Delsarte–Yudin and Cohn–Woo three-point bounds for 32 particles on the sphere S¹² with the Riesz repulsion 1/r^(3/2)

N = 32 classical particles lie on the unit sphere in ℝ¹³, and r is the chord between two. The energy E sums 1/r^(3/2) over all 496 pairs, and E₀ is its minimum.

Bounds are rounded outwards (lower ones down, upper ones up). The percentages that pairs and triples leave or close come from the printed bounds, and shares of the slack are rounded so that they add up.

With t = x·y = 1 − r²/2, a pair has f(t) = 1/(2 − 2t)^(3/4). The zonal polynomials of S¹² are P₁ = t, P₂ = (13t² − 1)/12, P₃ = (5t³ − t)/4, P₄ = (85t⁴ − 30t² + 1)/56, … By the addition theorem, each structure factor S_k = 1 + (1/16) Σ_pairs P_k(t) is a sum of squares. For h = Σ c_k P_k,
E = 512 c₀ − 16 h(1) + Σ_pairs (f − h) + 16 Σ_(k≥1) c_k S_k,
so E₀ ≥ 512 c₀ − 16 h(1) if h ≤ f and c₁, c₂, … ≥ 0.

Where should h touch f? The uniform moments are ⟨t^j⟩ = 0, 1/13, 0, 1/65, … If S₁ to S_m vanished, a particle's 31 partners would have Σ t^j = 32⟨t^j⟩ − 1 = −1, 19/13, −1, −33/65, … up to j = m. Rule m, the Gauss or Radau quadrature for these sums, puts w partners at each root t of a polynomial. As f's derivatives are nonnegative, its Hermite interpolant there is an h ≤ f. Each has c_k ≥ 0, and proves E₀ ≥ 16 Σ w f. The last column is the rule's own 1 + Σ w P_(m+1)(t), which no real configuration can make negative. All entries are calculated from the unrounded t and w.
m | polynomial | t (w) | f(t) | lower bound | S_(m+1)
1 | 31t + 1 | −1/31 (31) | 0.5806 | 287.98 | −1.5
2 | (t + 1)(65t − 1) | −1 (1.45), 0.015 (29.55) | 0.3536, 0.6016 | 292.60 | −0.57
3 | 39t² + 26t − 1 | −0.703 (2.88), 0.036 (28.12) | 0.3988, 0.6114 | 293.458 | 1.8
At m = 4, the rule has a root outside (−1, 1). Rule 3 has S₅ = 0.97, S₆ = 0.85, S₇ = 1.0, S₈ = 1.0, S₉ = 1.0, and nothing negative up to k = 16, so by duality those degrees add nothing.

For an explicit h of degree 3, round the nodes to −0.7, −0.7, 0, 0 (doubled where h is tangent). Calculated unrounded and shown to 6 decimals, f's divided differences are
order 0: 0.399384, 0.399384, 0.594604, 0.594604
order 1: 0.176199, 0.278885, 0.445953
order 2: 0.146694, 0.238668
order 3: 0.131391
h = 0.399384 + 0.176199(t + 0.7) + 0.146694(t + 0.7)² + 0.131391(t + 0.7)²t
= 0.594604 + 0.445953t + 0.330642t² + 0.131391t³
= 0.620038 + 0.472231 P₁ + 0.305208 P₂ + 0.105113 P₃.
Here f − h = (t + 0.7)²t² f⁽⁴⁾(ξ)/24 ≥ 0, h(1) = 1.50259 and E₀ ≥ 293.41.

Could real particles follow rule 3? Call its shells A, B. The polynomials ℓ_a = Σ ℓ_ak P_k that are 1 on shell a and 0 on the others are 0.0493 − 1.3521 P₁, 0.9507 + 1.3521 P₁. Sums of their products would be uniform averages, so a pair in shell c, at t, would carry 32 Σ ℓ_ak ℓ_bk P_k(t)/n_k − ℓ_a(1)δ_bc − ℓ_b(1)δ_ac triangles with the other sides a and b, where n_k = 1, 13 counts harmonics. The table uses the unrounded t and ℓ.
ab on c | Gram determinant | count
AA on A | −1.178 | −0.481
AB on A | 0.046 | 2.361
BB on A | 0.501 | 25.758
AA on B | 0.046 | 0.242
AB on B | 0.501 | 2.639
BB on B | 0.996 | 24.481
The count is negative for AA on A. About one particle, each of its B partners would see others at azimuthal cosines −0.705 (×2.639), 0.035 (×24.481), so (from the unrounded values) their structure factors on S¹¹ would start 0, 0, 0.1, 1.8, 1, 0.82.

For three distinct particles x, y, z let u = x·y, v = x·z, p = y·z − uv and q = (1 − u²)(1 − v²). The zonal polynomials of the azimuths about x become Q₀ = 1, Q₁ = p, Q₂ = (12p² − q)/11, Q₃ = (14p³ − 3pq)/11, Q₄ = (224p⁴ − 84p²q + 3q²)/143, Q₅ = (288p⁵ − 160p³q + 15pq²)/143, … Averaged over triples, M_k[i, j] = 30⟨u^i v^j Q_k⟩ + ⟨u^(i+j) (1 − u²)^k⟩ is positive semidefinite, by the same addition theorem, and the Gram determinant requires q ≥ p². A semidefinite program adds this up to total degree D, and interval arithmetic verifies its bound.
D | moments | nearest shells t (w) with w > 0.06, uncertified | lower bound | seconds
6 | 22 | −1 (0.3), −0.64 (2.6), 0.02 (22.3), 0.1 (5.8) | 293.547 | 0.2
8 | 40 | −0.8 (1.8), −0.19 (4.8), 0.05 (24.3), 0.47 (0.1) | 293.800 | 0.5
10 | 66 | −1 (0.4), −0.76 (1.4), −0.35 (0.8), −0.02 (21.1), 0.16 (7.3) | 293.861 | 1.9
12 | 101 | …, −0.92 (0.3), −0.7 (1.5), −0.15 (2.5), 0.01 (23), 0.22 (3.4) | 293.8957 | 4.4
14 | 146 | …, −0.72 (1.9), −0.35 (0.1), −0.0005 (25.5), 0.16 (0.4), 0.24 (2.8) | 293.9000 | 9.6
16 | 203 | −1 (0.3), −0.71 (1.9), −0.11 (0.6), 0.002 (25.2), 0.23 (3) | 293.9008 | 43

The best of 1000 numerical descents has, numerically, 5 kinds of site (8 + 8 + 6 + 6 + 4), with t from −1 to 0.311. Its verified energy gives 293.9008 ≤ E₀ ≤ 293.9765. Random positions average 313.48, so the correlation energy (the amount that the upper bound saves) is 19.50. Pairs alone leave 2.7% of the correlation energy. Triples close 17.2% of that at D = 6, 66.0% at D = 8, 77.7% at D = 10, 84.4% at D = 12, 85.2% at D = 14 and 85.4% at D = 16, leaving 0.39%.

At D = 8 the gain over pairs (uncertified) falls to 51% without M₀, 22% without M₁ and 60% without M₂. It stays above 95% without any one of q ≥ p², M₃ and M₄. At D = 16, S₁ to S₅ are 0, 0.0061, 0.032, 2.0, 0.61 in the relaxed optimum (where 0 means under 10⁻⁴) and 0, 0.0019, 5.4×10⁻⁶, 2.2, 0.38 in the trial. On the trial, the certificate's slack comes from M₂ (32%), penalized triangles (30%), M₃ (29%) and smaller terms (9%). No pair's slack can exceed the gap, so interval bounds on it show that a ground state has every r ≥ 0.41.